Is there a bond in the 2pπu state of an electron and the charges 1.2 and 1.2?

An electron in ℝ³ has H = −½Δ − 1.2/r_A − 1.2/r_B in atomic units, with A and B fixed R apart. In ξ = (r_A+r_B)/R and η = (r_B−r_A)/R, the level that becomes 2p in the united atom, 2pπu, has axial angular momentum m = 1, no node in ξ and no node in η. With its energy E(R), does W = E + 1.44/R have a well, or dip under its limit at infinite R?

Bounds are rounded outwards (lower ones down, upper ones up), with R²E rounded down, distances after "good to" up and chords' coefficients to the nearest. The percentage and the limit on t come from the printed numbers, and are rounded down.

At large R, 2pπu becomes the symmetric pair of n = 2 parabolic states with n₁ = 0, n₂ = 0, at −9/50. There W ≈ −9/50 + 6/(25R) + 5/R³ (uncertified), which repels at long range through the charges 1.2 and 0.2 of the fragments.

With E = −2p²/R², 2r_Ar_B(H−E) is the sum of X = −∂(ξ²−1)∂ + 1/(ξ²−1) + p²(ξ²−1) − 2.4Rξ on ξ > 1 and Y = −∂(1−η²)∂ + 1/(1−η²) + p²(1−η²) on |η| < 1. X's lowest eigenvalue α and Y's lowest β grow with p and cancel at the level, so 2pπu lies above a trial energy exactly when α + β > 0 there. On Laguerre and Legendre series, X and Y are diagonal plus a sum of squares. Dropping the squares beyond a cut gives exact floors under α and β, and zeroing the coefficients beyond it gives ceilings. At R = 7.94, cuts at N Laguerre and L Legendre terms of the right parity give:
N | L | W ≥ | W ≤ | above −9/50?
2 | 2 | −0.1823 | −0.1613 | undecided
2 | 3 | −0.1620 | −0.1617 | yes

By the virial theorem the product RE falls as R grows, with slope −⟨−½Δ⟩. So a floor under E at R keeps W ≥ −9/50 inwards as far as (RE + 1.44)/(−9/50). From R = 15:
E(15) ≥ −0.261, so RW ≥ 15×(−0.261) + 1.44 = −2.475, good to 13.8.
E(13.8) ≥ −0.269, so RW ≥ 13.8×(−0.269) + 1.44 = −2.2722, good to 12.7.
E(12.7) ≥ −0.277, so RW ≥ 12.7×(−0.277) + 1.44 = −2.0779, good to 11.6.
E(11.6) ≥ −0.288, so RW ≥ 11.6×(−0.288) + 1.44 = −1.9008, good to 10.6.
E(10.6) ≥ −0.3, so RW ≥ 10.6×(−0.3) + 1.44 = −1.74, good to 9.67.
E(9.67) ≥ −0.312, so RW ≥ 9.67×(−0.312) + 1.44 = −1.57704, good to 8.77.
E(8.77) ≥ −0.327, so RW ≥ 8.77×(−0.327) + 1.44 = −1.42779, good to 7.94.
E(7.94) ≥ −0.344, so RW ≥ 7.94×(−0.344) + 1.44 = −1.29136, good to 7.18.
E(7.18) ≥ −0.361, so RW ≥ 7.18×(−0.361) + 1.44 = −1.15198, good to 6.4.
E(6.4) ≥ −0.382, so RW ≥ 6.4×(−0.382) + 1.44 = −1.0048, good to 5.59.
E(5.59) ≥ −0.407, so RW ≥ 5.59×(−0.407) + 1.44 = −0.83513, good to 4.64.
E(4.64) ≥ −0.443, so RW ≥ 4.64×(−0.443) + 1.44 = −0.61552, good to 3.5.
E(3.5) ≥ −0.497, so RW ≥ 3.5×(−0.497) + 1.44 = −0.2995, good to 1.7.
E(1.7) ≥ −0.615, so RW ≥ 1.7×(−0.615) + 1.44 = 0.3945, which isn't negative.
These 14 steps (0.1 s) prove W ≥ −9/50 for all R ≤ 15. They exclude neither a well above −9/50 nor one beyond 15. The 0.24/R alone would allow steps of 0.24/(9/50) ≈ 1.33; the first is 1.2, and the shortest but the last 0.76.

As the lowest level of its symmetry, 2pπu also has a concave R²E, since in lengths scaled by R it is the minimum of expectation values that are linear in R. So its chords are floors, and 4 of them (with coefficients shown rounded) do the same work:
0 to 2: R²E from 0 to −2.368, so W ≥ 0.256/R ≥ 0.12800
2 to 5: R²E from −2.368 to −10.7, so W ≥ 3.18667/R² − 1.33733/R ≥ −0.14031
5 to 10: R²E from −10.7 to −30.72, so W ≥ 9.32/R² − 2.564/R ≥ −0.17635
10 to 15: R²E from −30.72 to −58.65, so W ≥ 25.14/R² − 4.146/R ≥ −0.17094

At R = 7.94, E ≤ −0.34312 lies at least 0.163 under −9/50, which is at least 89.8% of the repulsion 1.44/7.94. Multiplying both charges by t and dividing R by t multiplies E by t² and the repulsion by t³, so 2pπu would dip under its limit for t < 0.898.